Exactly solvable pieces for the spin-1 Heisenberg model on the triangle-decorated martini lattice, J = (−1, 1/3, 1, 2/3, 1)

Spins 1 sit on the infinite martini lattice with an extra site joined to both ends of every bond. Its 2D cell has ten sites (A1 to A3, B, C1 to C3, D1 to D3), and B(0,−1) is B shifted by (0,−1) cells. Each cell's 18 bonds form five symmetry classes:
class 1, J₁ = −1: A1–A2, A1–A3, A2–A3 (original bonds, making triangles)
class 2, J₂ = 1/3: A1–C1, A1–C3, A2–C1, A2–C2, A3–C2, A3–C3 (making hexagons)
class 3, J₃ = 1: A1–B(0,−1), A2–B, A3–B(−1,0) (original bonds, making three-arm stars)
class 4, J₄ = 2/3: A1–D3(0,−1), A2–D1, A3–D2 (making dimers)
class 5, J₅ = 1: B–D1, B–D2(1,0), B–D3 (making three-arm stars)
H = Σ J Sᵢ·Sⱼ counts each bond once, with ħ = 1. Bound the ground-state energy per site, e.

Decimal bounds are rounded outwards (lower ones down, upper ones up). Gaps and percentages come from the printed numbers.

Let cₖ be the mean of ⟨S·S⟩ over class k. The classes have 3/10, 3/5, 3/10, 3/10 and 3/10 bonds per site, so e = −(3/10)c₁ + (1/5)c₂ + (3/10)c₃ + (1/5)c₄ + (3/10)c₅. An operator inequality on a small piece, averaged over its symmetry copies, constrains c₁, c₂, c₃, c₄ and c₅ in any state. Minimizing e under such constraints gives a lower bound. A piece's sites are numbered as listed, and a sum of spins shares its letter with its quantum number.

Single bonds allow −2 ≤ c₁, c₂, c₃, c₄, c₅ ≤ 1, so e ≥ −23/10, with the optimum c = (1, −2, −2, −2, −2).

Stars.
(a) On the two-arm star {D1, A2, B}, K = S₂+S₃ and T = S₁+K give S₁·K = (1/2)T(T+1) − (1/2)K(K+1) − 1, with minimum −3 at (K, T) = (2, 1) (next −2 at (1, 0), then −1 at (1, 1) and (2, 2)). Its bonds 1–2 (class 4) and 1–3 (class 5) give c₄ + c₅ ≥ −3, which the last optimum's −4 violates.
(b) On the four-arm star {A1, C1, C3, B(0,−1), D3(0,−1)}, K = S₂+S₃+S₄+S₅ and T = S₁+K give S₁·K = (1/2)T(T+1) − (1/2)K(K+1) − 1, with minimum −5 at (K, T) = (4, 3) (next −4 at (3, 2), then −3 at (2, 1)). Its bonds 1–2, 1–3 (class 2), 1–4 (class 3) and 1–5 (class 4) give 2c₂ + c₃ + c₄ ≥ −5, which the last optimum's −8 violates.
(c) On the six-arm star {B, A2, D1, D3, A1(0,1), A3(1,0), D2(1,0)}, K = S₂+…+S₇ and T = S₁+K give S₁·K = (1/2)T(T+1) − (1/2)K(K+1) − 1, with minimum −7 at (K, T) = (6, 5) (next −6 at (5, 4), then −5 at (4, 3)). Its bonds 1–2, 1–5, 1–6 (class 3) and 1–3, 1–4, 1–7 (class 5) give 3c₃ + 3c₅ ≥ −7, which the last optimum's −12 violates.
By c₁ ≤ 1, (a), (b) and (c), e = (3/10)(−c₁) + (1/10)(c₄ + c₅) + (1/10)(2c₂ + c₃ + c₄) + (1/15)(3c₃ + 3c₅) ≥ −3/10 − 3/10 − 1/2 − 7/15 = −47/30, now at c = (1, −7/6, −1, −5/3, −4/3).

Simplices.
(d) On the triangle {A2, B, D1}, T = S₁+S₂+S₃ gives S₁·S₂ + S₁·S₃ + S₂·S₃ = (1/2)T(T+1) − 3, with minimum −3 at T = 0 (next −2 at 1, then 0 at 2). Its bonds 1–2 (class 3), 1–3 (class 4) and 2–3 (class 5) give c₃ + c₄ + c₅ ≥ −3, which the last optimum's −4 violates.
The new optimum also rests on a piece of an earlier kind.
(e) The two-arm star {A1, C1, C3} has the levels of (a). Its two bonds of class 2 give 2c₂ ≥ −3, which the last optimum's −7/3 satisfies.
By c₁ ≤ 1, (e), (c) and (d), e = (3/10)(−c₁) + (1/10)(2c₂) + (1/30)(3c₃ + 3c₅) + (1/5)(c₃ + c₄ + c₅) ≥ −3/10 − 3/10 − 7/30 − 3/5 = −43/30, now at c = (1, −3/2, −1, −2/3, −4/3).

Complete multipartite pieces gain nothing, as c = (1, −3/2, −1, −2/3, −4/3) still satisfies the one inequality kept for these pieces: 2c₁ + 2c₂ ≥ −6, from equal weights on the square {A1, A2, A3, C1} (opposite corners first).

Pieces with weighted inner bonds.
(f) On the 5-site piece {A1, C1, C3, B(0,−1), D3(0,−1)}, K = S₄+S₅, L = S₂+S₃+K and T = S₁+L give S₁·L + S₄·S₅ = (1/2)T(T+1) − (1/2)L(L+1) + (1/2)K(K+1) − 3, with minimum −5 at (K, L, T) = (0, 2, 1) and (1, 3, 2) (next −4). Its bonds 1–2, 1–3 (class 2), 1–4 (class 3), 1–5 (class 4) and 4–5 (class 5) give 2c₂ + c₃ + c₄ + c₅ ≥ −5, which the last optimum's −6 violates.
(g) On the three-triangle windmill {B, A2, D1, D3, A1(0,1), A3(1,0), D2(1,0)}, K = S₂+S₃, L = S₄+S₅, M = S₆+S₇, N = K+L+M and T = S₁+N give 2S₁·N + S₆·S₇ + S₄·S₅ + S₂·S₃ = T(T+1) − N(N+1) + (1/2)M(M+1) + (1/2)L(L+1) + (1/2)K(K+1) − 8, with minimum −11 at (K, L, M, N, T) = (1, 1, 1, 3, 2), (1, 1, 2, 4, 3), (1, 2, 2, 5, 4) and (2, 2, 2, 6, 5) (next −10), up to swapping like groups of sites. Its bonds 1–2, 1–5, 1–6 (class 3), 2–3, 4–5, 6–7 (class 4) and 1–3, 1–4, 1–7 (class 5), counted with their weights, give 6c₃ + 3c₄ + 6c₅ ≥ −11, which the last optimum's −16 violates.
By c₁ ≤ 1, (f) and (g), e = (3/10)(−c₁) + (1/10)(2c₂ + c₃ + c₄ + c₅) + (1/30)(6c₃ + 3c₄ + 6c₅) ≥ −3/10 − 1/2 − 11/30 = −7/6, now at c = (1, −4/3, −1/3, −1, −1).

Trial states give upper bounds.
Point the spins in a plane, with A1 at 0°, A2 at 0°, A3 at 0°, B at 135°, C1 at 180°, C2 at 180°, C3 at 180°, D1 at 270°, D2 at 270°, D3 at 270° in every cell. Then c₁ = cos 0°, c₂ = cos 180°, c₃ = cos 135°, c₄ = cos 90° and c₅ = cos 135°, so e ≤ −0.9242.
Put B, C1, C2 and C3 down and A1, A2, A3, D1, D2 and D3 up in every cell. Then 0 of 3, 6 of 6, 3 of 3, 0 of 3 and 3 of 3 bonds are antiparallel, so c = (1, −1, −1, 1, −1) and e ≤ −9/10 = −0.9.
On each antiparallel bond, with i up and j down, now apply exp(−2iθ SˣᵢSʸⱼ), and write s = sin θ, u = cos θ. These gates commute, and a partner of spin S shortens a site's mean spin by u^(2S). Summing 2S over a site's partners gives m = 6 (A1, A2, A3), 12 (B), 4 (C1, C2, C3) and 2 (D1, D2, D3). With g = uᵐ⁻¹, a gated bond's ⟨S·S⟩ is multiplied by gᵢgⱼ + s(gᵢ + gⱼ), and any other's by u^(2S) for each partner that its ends don't share:
  c₁ = u⁸
  c₂ = −u⁸ − su³ − su⁵
  c₃ = −u¹⁶ − su⁵ − su¹¹
  c₄ = u⁴
  c₅ = −u¹² − su − su¹¹
At s = 0.13, c ≈ (0.9341, −1.1854, −1.1155, 0.9665, −1.1501) and e ≤ −1.0036.

Each row keeps the pieces above it, except in the last column. Gaps run from the exact fractions above to the −1.0036 of the gated state, relative to its magnitude.
pieces added | inequalities kept for these pieces (the strongest for each left side) | e ≥ | gap | e ≥ from these and single bonds
single bonds | 10 | −2.3000 | 129% | −2.3000
stars | 36 | −1.5667 | 56% | −1.5667
simplices | 3 | −1.4334 | 43% | −1.7000
complete multipartite pieces | 1 | −1.4334 | 43% | −2.3000
pieces with weighted inner bonds | 174 | −1.1667 | 16% | −1.1667
The last column also rests on:
  for simplices, e = (3/10)(−c₁) + (1/5)c₂ + (1/10)c₃ + (1/10)c₅ + (1/5)(c₃ + c₄ + c₅) ≥ −3/10 − 2/5 − 1/5 − 1/5 − 3/5 = −17/10
Of the inequalities kept in all rows together, 206 aren't printed above, as no bound in the table needs them.

So −1.1667 ≤ e ≤ −1.0036. The gated state leaves slack 0.0659 in c₁ ≤ 1, 1.3301 in (f) and 0.3059 in (g). Multiplied by 3/10, 1/10 and 1/30, that is 12%, 82% and 6% of the gap of 0.1631. With e ≤ −1.0036, single bonds and the lettered inequalities force c₁ ≥ 0.456; −1.500 ≤ c₂ ≤ −0.268.

Varying J₅ alone also uses:
  3c₃ ≥ −4, from equal weights on the three-arm star {B, A2, A1(0,1), A3(1,0)}
  2c₂ + 2c₃ + 2c₄ + c₅ ≥ −7, from weights 2 (1–2, 1–3, 1–4) and 1 (3–4) on the tailed triangle {A1, C1, B(0,−1), D3(0,−1)}
  4c₂ + 2c₃ + 2c₄ + c₅ ≥ −9, from weights 2 (1–2, 1–3, 1–4, 1–5) and 1 (4–5) on the 5-site piece {A1, C1, C3, B(0,−1), D3(0,−1)}
  2c₃ + c₄ + 6c₅ ≥ −9, from weights 2 (1–2, 1–3, 1–4, 1–5) and 1 (4–5) on the 5-site piece {B, D3, D2(1,0), A2, D1}
  3c₃ + 3c₄ + 3c₅ ≥ −7, from weights 1 (1–2, 1–3, 1–4, 1–5, 1–6, 1–7, 2–3, 4–5, 6–7) on the three-triangle windmill {B, A2, D1, D3, A1(0,1), A3(1,0), D2(1,0)}
The bound is then a broken line:
J₅ | optimal c | e ≥
0 to 1/3 | (1, −1, −4/3, −5/3, 1) | −37/30 + (3/10)J₅
1/3 to 1/2 | (1, −1, −4/3, −4/3, 1/3) | −7/6 + (1/10)J₅
1/2 to 5/6 | (1, −13/12, −4/3, −1, 0) | −67/60
5/6 to 1 | (1, −4/3, −1/3, −1, −1) | −13/15 − (3/10)J₅
1 to 2 | (1, −4/3, 0, −1, −4/3) | −23/30 − (2/5)J₅